Bounds on the charge gap of an acyclic C₁₁H₁₃ radical in the Pariser–Parr–Pople model

The molecule is C₁₁H₁₃, with the SMILES [CH2]C(=C)C(=C)C(C=C)=CC=C. Its 11 carbons, numbered in that order, have one π orbital each, and the 10 bonds are 1–2–3, 4–5, 6–7–8, 9–10–11, 2–4, 4–6 and 6–9. The Hamiltonian is H = −t Σ hᵢⱼ + U Σ nᵢ↑nᵢ↓ + Σ Vᵢⱼ(nᵢ − 1)(nⱼ − 1), where hᵢⱼ = Σσ (c†ᵢσ cⱼσ + h.c.) hops along a bond. Here t = 2.4 eV and U = 8 eV. The geometry is idealized as flat, with bonds of 1.4 Å and 120° angles; 1–2–4–5, 2–4–6–7, 9–6–7–8, 4–6–9–10 and 6–9–10–11 are trans. The last sum has each pair of atoms once. At r Å apart, Vᵢⱼ is the screened form U/(2√(1 + 0.6117r²)) rounded to 0.01 eV, which at the shortest distances gives 2.70 eV at 1.40 Å, 1.87 eV at 2.42 Å and 1.66 eV at 2.80 Å.

E(N) is the lowest energy of this finite lattice model with N π electrons and any spin. We bound Δ = E(12) + E(10) − 2E(11), the model's ionization energy less its electron affinity.

Bounds are rounded outwards (lower ones down, upper ones up). Differences and percentages come from the printed numbers.

The Hückel levels are ±5.290, ±3.951, ±3.028, ±2.013, ±0.884 and 0 eV, so 11 free electrons leave an open shell, with one in the orbital at 0 eV. Atom by atom, the frontier orbital is (0.71, 0, −0.71, 0, 0, 0, 0, 0, 0, 0, 0) at 0 eV. The interaction alone is least for occupations such as 11111111110, 11111111111 and 21111111111, with 10, 11 and 12 electrons. The graph is bipartite, so particle–hole symmetry gives E(12) = E(10) + 8 eV.

energy | N = 10 | N = 11 | N = 12 | second difference
free electrons | −30.332 | −30.332 | −30.332 | 0.000
least interaction energy | 0 | 0 | 8 | 8
best determinant found (upper bounds) | −18.834 | −16.991 | −10.834 | 4.314
Lanczos vector (upper bounds) | −20.605 | −18.969 | −12.605 | 4.728

The Lanczos vectors have spins 0, 1/2 and 0. To prove Δ > 0, lower bounds on E(10) and E(12) must add up to more than 2×(−18.969) = −37.938 eV. For each N we minimize ⟨H⟩ over moments for which ⟨A†B⟩ is a positive semidefinite matrix and ⟨A†(Σnᵢ − N)⟩ = 0, and verify the dual solution in interval arithmetic. For N = 11 every multiplet has a member with total Sᶻ = ½, so that is fixed too. Rung 0 draws A and B from 1, cᵢσ, nᵢ, nᵢ↑nᵢ↓, cᵢ↑cᵢ↓ and the spins Sᵢ, and each later rung adds a family, all together with adjoints, spin-rotated images and i ↔ j.

rung | added | most moments | seconds | E(10) ≥ | E(11) ≥ | E(12) ≥ | Δ ≥ | Δ ≤
0 | – | 462 | 0.8 | −30.442 | −30.333 | −22.442 | −14.946 | 27.456
1 | nᵢ↓cᵢ↑ on the 11 atoms | 627 | 1.2 | −23.661 | −21.085 | −15.661 | −1.384 | 8.960
2 | c†ᵢσ cⱼσ′ and cᵢσ cⱼσ′ on the 10 bonds | 1422 | 5.9 | −22.401 | −20.035 | −14.401 | 1.136 | 6.860
3 | Sᶻᵢcⱼ↑ + S⁻ᵢcⱼ↓ on the 10 bonds | 1914 | 11 | −21.726 | −19.429 | −13.726 | 2.486 | 5.648
4 | nᵢcⱼ↑ on the 10 bonds | 2682 | 33 | −21.632 | −19.357 | −13.632 | 2.674 | 5.504
5 | c†ⱼ↓cᵢ↑cᵢ↓ on the 10 bonds | 3714 | 70 | −21.412 | −19.275 | −13.412 | 3.114 | 5.340

Rung 2 is the first to prove Δ > 0. By the last, 11 electrons are favoured over both 10 and 12 for every chemical potential between −18.969 + 21.412 = 2.443 and −13.412 + 18.969 = 5.557 eV. The last brackets on the three energies are 0.807, 0.306 and 0.807 eV wide, which makes that on Δ 2.226 eV wide, or 47% of the trial states' |Δ|.

Rung 4 gives these bounds when it is told less about the sector.

rung 4 with | E(10) ≥ | E(11) ≥ | E(12) ≥ | Δ ≥ | Δ ≤
no condition on Sᶻ | −21.632 | −19.404 | −13.632 | 2.674 | 5.598
only ⟨Σnᵢ⟩ = N | −21.633 | −19.404 | −13.633 | 2.672 | 5.598

These are some of the last rung's uncertified moments, with the trial states' in brackets.

moment | N = 10 | N = 11 | N = 12
⟨n₁⟩ | 0.872 (0.982) | 1.000 (1.000) | 1.128 (1.018)
⟨n₂⟩ | 0.936 (1.004) | 1.000 (1.000) | 1.064 (0.997)
⟨n₃⟩ | 0.860 (0.968) | 1.000 (1.000) | 1.140 (1.032)
⟨n₄⟩ | 0.951 (0.936) | 1.000 (1.000) | 1.049 (1.064)
⟨n₅⟩ | 0.886 (0.882) | 1.000 (1.000) | 1.114 (1.118)
⟨n₆⟩ | 0.906 (0.834) | 1.000 (1.000) | 1.094 (1.166)
⟨n₇⟩ | 0.959 (0.952) | 1.000 (1.000) | 1.041 (1.048)
Σ⟨nᵢ↑nᵢ↓⟩ | 1.180 (1.251) | 1.504 (1.557) | 2.180 (2.251)

For the plain Hubbard model on the same graph, in units of t, rung 3 gives:

model | E(10) | E(11) | E(12) | Δ ≥ | trial Δ | Δ ≤
Hubbard, U = 1t | [−10.589, −10.503] | [−10.308, −10.255] | [−9.589, −9.503] | 0.332 | 0.504 | 0.610
Hubbard, U = 2t | [−9.174, −8.841] | [−8.483, −8.345] | [−7.174, −6.841] | 0.342 | 1.008 | 1.284
Hubbard, U = 4t | [−7.338, −6.793] | [−5.985, −5.731] | [−3.338, −2.793] | 0.786 | 1.876 | 2.384